Li₃He¹⁰⁺ as a rectangle: a lower bound from the local energy, built term by term

An electron moves around these fixed nuclei, with positions (x, y, z) in bohr:
  1: charge 2 at (0.306, 0.218, 0)
  2: charge 3 at (0.306, −0.142, 0)
  3: charge 3 at (−0.198, 0.218, 0)
  4: charge 3 at (−0.198, −0.142, 0)
E is the ground-state energy. In atomic units, without the constant repulsion between the nuclei, H = −∇²/2 + V, where V is the sum over the nuclei of −(charge)/(distance from the nucleus). Write Δ for ∇².
A variational calculation with many Gaussians gives E ≈ −23.27 (computed). The task is to prove a lower bound without a basis set.

Terms that are alike share a coefficient, and are written as sums:
  Σ is over all the nuclei
  Σ_A is over nucleus 1
  Σ_B is over nucleus 2
  Σ_C is over nucleus 3
  Σ_D is over nucleus 4
  Σ_K is over the pair (1, 2), 0.36 apart
  Σ_L is over the pair (3, 4), 0.36 apart
  Σ_M is over the pair (1, 3), 0.50 apart
  Σ_N is over the pair (2, 4), 0.50 apart
  Σ_O is over the pair (1, 4), 0.62 apart
  Σ_P is over the pair (2, 3), 0.62 apart
Inside a sum, a is the electron's distance from the first nucleus and b from the second. So |∇a| = 1 and Δa = 2/a, and c = ∇a·∇b is the cosine of the angle between the directions to the two nuclei. Also r² = x² + y² + z².

The local energy of φ = exp(−S) is
  W = Hφ/φ = V + ΔS/2 − |∇S|²/2.
For any state ψ, integration by parts gives ⟨ψ|H − W|ψ⟩ = ∫|∇ψ − ψ∇φ/φ|²/2 ≥ 0, so E ≥ inf W (Barta's inequality). Here S must be finite inside the region. It may have cusps, but no kink across a surface, which would add a delta function to W. W is concave in the coefficients of S, so optimizing them is a convex problem with one constraint for each configuration, and only a few constraints are active. Adding a multiple of f to S changes W at the rate Δf/2 − ∇S·∇f. It can raise the best bound by at most its coefficient times the sum of these rates, weighted by the active constraints' Lagrange multipliers. Limits are for ε → 0⁺. Where W diverges, the constraint is that its leading coefficient is not negative, and the rates are those of that coefficient. The rates use the printed coefficients. Multipliers and optimized values are only computed. The multipliers add up to 1, apart from those where W diverges, and negligible ones are left out. “Proved” means that W ≥ the bound was verified for all configurations by interval arithmetic on boxes, with 1/r as a coordinate far away, and with each pole bounded through its coefficient. Proved bounds are rounded down, and the gaps and their percentages come from the bounds and E as printed.

Start with S = α Σ_A(a) + β Σ_B(a) + γ Σ_C(a) + δ Σ_D(a), a product of orbitals on all the nuclei. W's poles at the nuclei must not be negative, so α ≥ 2, β ≥ 3, γ ≥ 3 and δ ≥ 3. But far away all the ∇a are parallel, so |∇S|² tends to at least 121, and the best bound is only −121/2. S needs each cusp only near its own nucleus.

Each new term comes from a scan of simple ones, with additive constants sized from the variational calculation. Every candidate in turn is added, with all the coefficients roughly optimized, and one is picked by how close its bound comes to the computed E, with a penalty for a long formula. The other candidates shown are sampled afterwards, favouring those that gain, but leaving out any that beat it or nearly tie. Pairs of the candidates shown are tried too, though some may be skipped. A pair is kept only if it looks clearly better than those tried that include the term picked and have no tiny coefficient. The search also tries dropping a term that it added earlier, or changing any additive constant in it. These tries are reported only when they are adopted.

Round 1. About 450 candidates are tried for a term ηf, including these:
  f = ln(0.5 Σ_A(exp(−3a)) + Σ_B(exp(−3a)) + Σ_C(exp(−3a)) + Σ_D(exp(−3a))).
  f = Σ_M(ab/(a + b)), Δf = Σ_M(2a/(b(a + b)) + 2b/(a(a + b)) + 2c/(a + b) − 2a(2 + c)/(a + b)² − 2b(2 + c)/(a + b)² + 4ab(1 + c)/(a + b)³).
  f = Σ_M((a − b)⁴), Δf = Σ_M(8(a − b)³/a − 8(a − b)³/b + 24(1 − c)(a − b)²).
  f = Σ_P(1/(a² + b²)), Δf = Σ_P(−12/(a² + b²)² + 8a²/(a² + b²)³ + 8b²/(a² + b²)³ + 16abc/(a² + b²)³).
  f = Σ_O(ab/(a + b)), Δf = Σ_O(2a/(b(a + b)) + 2b/(a(a + b)) + 2c/(a + b) − 2a(2 + c)/(a + b)² − 2b(2 + c)/(a + b)² + 4ab(1 + c)/(a + b)³).
  f = Σ_N((a − b)²), Δf = Σ_N(12 − 4a/b − 4b/a − 4c).
  f = ln(30 Σ_A(exp(−3a)) + Σ_B(exp(−3a)) + Σ_C(exp(−3a)) + Σ_D(exp(−3a))).
With all the coefficients optimized again:
  f | best η | bound
  ln(0.5 Σ_A(exp(−3a)) + Σ_B(exp(−3a)) + Σ_C(exp(−3a)) + Σ_D(exp(−3a))) | −1.5 | −23.9
  Σ_M(ab/(a + b)) | 3.8 | −40.9
  Σ_M((a − b)⁴) | −2.7 | −43.2
  Σ_P(1/(a² + b²)) | no gain (meaning under about 1% of what is left to gain)
  Σ_O(ab/(a + b)) | 5.6 | −27.3
  Σ_N((a − b)²) | −1.7 | −36.8
  ln(30 Σ_A(exp(−3a)) + Σ_B(exp(−3a)) + Σ_C(exp(−3a)) + Σ_D(exp(−3a))) | −6.8 | −28.7
Keep ln(0.5 Σ_A(exp(−3a)) + Σ_B(exp(−3a)) + Σ_C(exp(−3a)) + Σ_D(exp(−3a))), so that S = α Σ_A(a) + β Σ_B(a) + γ Σ_C(a) + δ Σ_D(a) + η ln(0.5 Σ_A(exp(−3a)) + Σ_B(exp(−3a)) + Σ_C(exp(−3a)) + Σ_D(exp(−3a))).
With η = −1.47, δ = 0.48, γ = 0.38, β = 0.26 and α = 0.29, E ≥ −23.96 is proved, which leaves a gap of 0.69 to the computed E.
At the optimum, the active constraints are:
  (1) (−0.088, 0.027, 0.213), 0.29 from nucleus 4: multiplier 0.68
  (2) (0.41, −0.17, 0), 0.11 from nucleus 2: multiplier 0.09
  (3) (−0.31, −0.2, 0), 0.13 from nucleus 4: multiplier 0.09
  (4) (0.42, 0.22, 0), 0.11 from nucleus 1: multiplier 0.08
  (5) (−0.3, 0.27, 0), 0.11 from nucleus 3: multiplier 0.06

Round 2. About 350 candidates are tried for a term ζf, including these:
  f = √(0.03 + r²), Δf = 3/√(0.03 + r²) − r²/((0.03 + r²)√(0.03 + r²)).
  f = z²/√(0.03 + r²), Δf = −7z²/((0.03 + r²)√(0.03 + r²)) + 3r²z²/((0.03 + r²)²√(0.03 + r²)) + 2/√(0.03 + r²).
  f = Σ_O(ln(a + b)), Δf = Σ_O(2/(a(a + b)) + 2/(b(a + b)) − 2(1 + c)/(a + b)²).
  f = √(0.3 + r²), Δf = 3/√(0.3 + r²) − r²/((0.3 + r²)√(0.3 + r²)).
  f = Σ_K((a − b)²), Δf = Σ_K(12 − 4a/b − 4b/a − 4c).
  f = Σ_L(b/(0.1 + a)), Δf = Σ_L(2/(b(0.1 + a)) − 2b/(a(0.1 + a)²) − 2c/(0.1 + a)² + 2b/(0.1 + a)³).
With all the coefficients optimized again:
  f | rates at (1), (2), (3), (4), (5) | weighted sum | best ζ | bound
  √(0.03 + r²) | 1.36, −2.77, −2.16, −2.58, −2.44 | 0.13 | no gain
  z²/√(0.03 + r²) | −5.2, 2.1, 2.5, 2.0, 2.3 | −2.8 | −0.037 | −23.85
  Σ_O(ln(a + b)) | 0.21, −5.5, −4.2, −1.9, −5.8 | −1.2 | −0.12 | −23.81
  √(0.3 + r²) | 1.1, −1.5, −0.95, −1.5, −1.2 | 0.34 | 1.3 | −23.69
  Σ_K((a − b)²) | 0.56, −1.8, −0.0060, −1.3, −0.026 | 0.11 | no gain
  Σ_L(b/(0.1 + a)) | 3.0, −0.78, 4.2, −0.76, −12 | 1.6 | no gain
Keep √(0.3 + r²), so that S = α Σ_A(a) + β Σ_B(a) + γ Σ_C(a) + δ Σ_D(a) + η ln(0.5 Σ_A(exp(−3a)) + Σ_B(exp(−3a)) + Σ_C(exp(−3a)) + Σ_D(exp(−3a))) + ζ√(0.3 + r²).
With ζ = 1.3, η = −1.7, δ = 0.02, γ = −0.04, β = −0.23 and α = 0.17, E ≥ −23.71 is proved, which leaves a gap of 0.44.
At the optimum, the active constraints are:
  (1) (−0.04, 0.02, 0.08), 0.24 from nucleus 4: multiplier 0.31
  (2) (−0.352, 0.035, 0), 0.23 from nucleus 4: multiplier 0.3
  (3) (0.52, 0.06, 0), 0.27 from nucleus 1: multiplier 0.26
  (4) (0.46, −0.15, 0), 0.15 from nucleus 2: multiplier 0.13

Round 3. About 340 candidates are tried for a term κf, including these:
  f = Σ_N(1/(0.1 + ab)), Δf = Σ_N(−2a/(b(0.1 + ab)²) − 2b/(a(0.1 + ab)²) − 2c/(0.1 + ab)² + 2a²/(0.1 + ab)³ + 2b²/(0.1 + ab)³ + 4abc/(0.1 + ab)³).
  f = Σ_O(b/(0.3 + a)), Δf = Σ_O(2/(b(0.3 + a)) − 2b/(a(0.3 + a)²) − 2c/(0.3 + a)² + 2b/(0.3 + a)³).
  f = x²/√(0.3 + r²), Δf = −7x²/((0.3 + r²)√(0.3 + r²)) + 3r²x²/((0.3 + r²)²√(0.3 + r²)) + 2/√(0.3 + r²).
  f = ln(1.5 Σ_A(exp(−4a)) + Σ_B(exp(−4a)) + Σ_C(exp(−4a)) + Σ_D(exp(−4a))).
  f = Σ_O(ab/(0.1 + a + b)), Δf = Σ_O(2a/(b(0.1 + a + b)) + 2b/(a(0.1 + a + b)) + 2c/(0.1 + a + b) − 2a(2 + c)/(0.1 + a + b)² − 2b(2 + c)/(0.1 + a + b)² + 4ab(1 + c)/(0.1 + a + b)³).
  f = √(0.03 + r²).
With all the coefficients optimized again:
  f | rates at (1), (2), (3), (4) | weighted sum | best κ | bound
  Σ_N(1/(0.1 + ab)) | −21, 27, 39, 51 | 18 | 0.0017 | −23.66
  Σ_O(b/(0.3 + a)) | 5.5, 1.9, −4.8, −3.0 | 0.64 | 0.043 | −23.67
  x²/√(0.3 + r²) | 1.9, −3.7, −5.6, −5.3 | −2.7 | −0.11 | −23.53
  ln(1.5 Σ_A(exp(−4a)) + Σ_B(exp(−4a)) + Σ_C(exp(−4a)) + Σ_D(exp(−4a))) | −4.3, 0.92, 4.9, 2.3 | 0.52 | 0.076 | −23.67
  Σ_O(ab/(0.1 + a + b)) | 0.34, 0.14, −0.47, −1.2 | −0.13 | −0.21 | −23.67
  √(0.03 + r²) | 6.6, −0.99, −2.9, −3.0 | 0.61 | 0.076 | −23.67
Keep x²/√(0.3 + r²), so that S = α Σ_A(a) + β Σ_B(a) + γ Σ_C(a) + δ Σ_D(a) + η ln(0.5 Σ_A(exp(−3a)) + Σ_B(exp(−3a)) + Σ_C(exp(−3a)) + Σ_D(exp(−3a))) + ζ√(0.3 + r²) + κx²/√(0.3 + r²).
With κ = −0.11, ζ = 1.5, η = −1.64, δ = 0.04, γ = −0.016, β = −0.15 and α = 0.115, E ≥ −23.54 is proved, which leaves a gap of 0.27.
At the optimum, the active constraints are:
  (1) (−0.13, 0.02, 0.12), 0.21 from nucleus 4: multiplier 0.47
  (2) (0.08, 0.24, 0.43), 0.49 from nucleus 1: multiplier 0.26
  (3) (0.45, 0.3, 0), 0.17 from nucleus 1: multiplier 0.16
  (4) (0.38, −0.18, 0), 0.083 from nucleus 2: multiplier 0.09
  (5) (−0.25, −0.21, 0), 0.086 from nucleus 4: multiplier 0.02

Round 4. About 340 candidates are tried for a term νf, including these:
  f = Σ_K(1/(a² + b²)), Δf = Σ_K(−12/(a² + b²)² + 8a²/(a² + b²)³ + 8b²/(a² + b²)³ + 16abc/(a² + b²)³).
  f = Σ_M(1/(a² + b²)), Δf = Σ_M(−12/(a² + b²)² + 8a²/(a² + b²)³ + 8b²/(a² + b²)³ + 16abc/(a² + b²)³).
  f = Σ_L(ln(a² + b²)), Δf = Σ_L(12/(a² + b²) − 4a²/(a² + b²)² − 4b²/(a² + b²)² − 8abc/(a² + b²)²).
  f = Σ_N(ab/(0.3 + a + b)), Δf = Σ_N(2a/(b(0.3 + a + b)) + 2b/(a(0.3 + a + b)) + 2c/(0.3 + a + b) − 2a(2 + c)/(0.3 + a + b)² − 2b(2 + c)/(0.3 + a + b)² + 4ab(1 + c)/(0.3 + a + b)³).
  f = ln(Σ(1/(0.5 + a))), for which, with m for the sum, ∇m = Σ((−1/(0.5 + a)²)∇a), Δm = Σ(2/(0.5 + a)³ − 2/(a(0.5 + a)²)) and Δf = Δm/m − |∇m|²/m².
  f = Σ_L(a/(1 + b)), Δf = Σ_L(2/(a(1 + b)) − 2a/(b(1 + b)²) − 2c/(1 + b)² + 2a/(1 + b)³).
  f = x²/√(0.03 + r²), Δf = −7x²/((0.03 + r²)√(0.03 + r²)) + 3r²x²/((0.03 + r²)²√(0.03 + r²)) + 2/√(0.03 + r²).
With all the coefficients optimized again:
  f | rates at (1), (2), (3), (4), (5) | weighted sum | best ν | bound
  Σ_K(1/(a² + b²)) | 12, 27, 100, 95, 20 | 38 | 0.00014 | −23.522
  Σ_M(1/(a² + b²)) | −0.33, 33, 38, 25, 25 | 17 | 0.0010 | −23.511
  Σ_L(ln(a² + b²)) | 32, −12, −12, −13, −7.6 | 8.7 | 0.0098 | −23.473
  Σ_N(ab/(0.3 + a + b)) | 0.91, −1.4, −1.6, 3.3, 3.1 | 0.17 | 0.10 | −23.513
  ln(Σ(1/(0.5 + a))) | −1.6, 2.9, 2.3, −1.7, −1.6 | 0.19 | 0.23 | −23.513
  Σ_L(a/(1 + b)) | 2.3, −1.1, −1.1, −1.8, −4.8 | 0.36 | 0.17 | −23.483
  x²/√(0.03 + r²) | 1.1, 1.7, −4.2, −5.5, −2.5 | −0.26 | −0.016 | −23.524
Keep Σ_L(ln(a² + b²)), so that S = α Σ_A(a) + β Σ_B(a) + γ Σ_C(a) + δ Σ_D(a) + η ln(0.5 Σ_A(exp(−3a)) + Σ_B(exp(−3a)) + Σ_C(exp(−3a)) + Σ_D(exp(−3a))) + ζ√(0.3 + r²) + κx²/√(0.3 + r²) + ν Σ_L(ln(a² + b²)).
With ν = 0.01, κ = −0.07, ζ = 1.72, η = −1.7, δ = −0.082, γ = −0.146, β = −0.27 and α = 0.106, E ≥ −23.48 is proved, which leaves a gap of 0.21.

So far, S = 0.106 Σ_A(a) − 0.27 Σ_B(a) − 0.146 Σ_C(a) − 0.082 Σ_D(a) − 1.7 ln(0.5 Σ_A(exp(−3a)) + Σ_B(exp(−3a)) + Σ_C(exp(−3a)) + Σ_D(exp(−3a))) + 1.72√(0.3 + r²) − 0.07x²/√(0.3 + r²) + 0.01 Σ_L(ln(a² + b²))
gives E ≥ −23.48. The gap is 0.90% of the binding energy, −E.

The search went further. Those steps are left out, as each gained little or was not proved, but they did lead to a better bound. The best one proved is E ≥ −23.458, which leaves a gap of 0.19, and comes from
  S = 0.11 Σ_A(a) − 0.269 Σ_B(a) − 0.14 Σ_C(a) − 0.075 Σ_D(a) − 1.7 ln(0.5 Σ_A(exp(−3a)) + Σ_B(exp(−3a)) + Σ_C(exp(−3a)) + Σ_D(exp(−3a))) + 1.7√(0.3 + r²) − 0.07x²/√(0.3 + r²) + 0.008 Σ_L(ln(a² + b²)) + 0.001y²/(0.1 + r²)².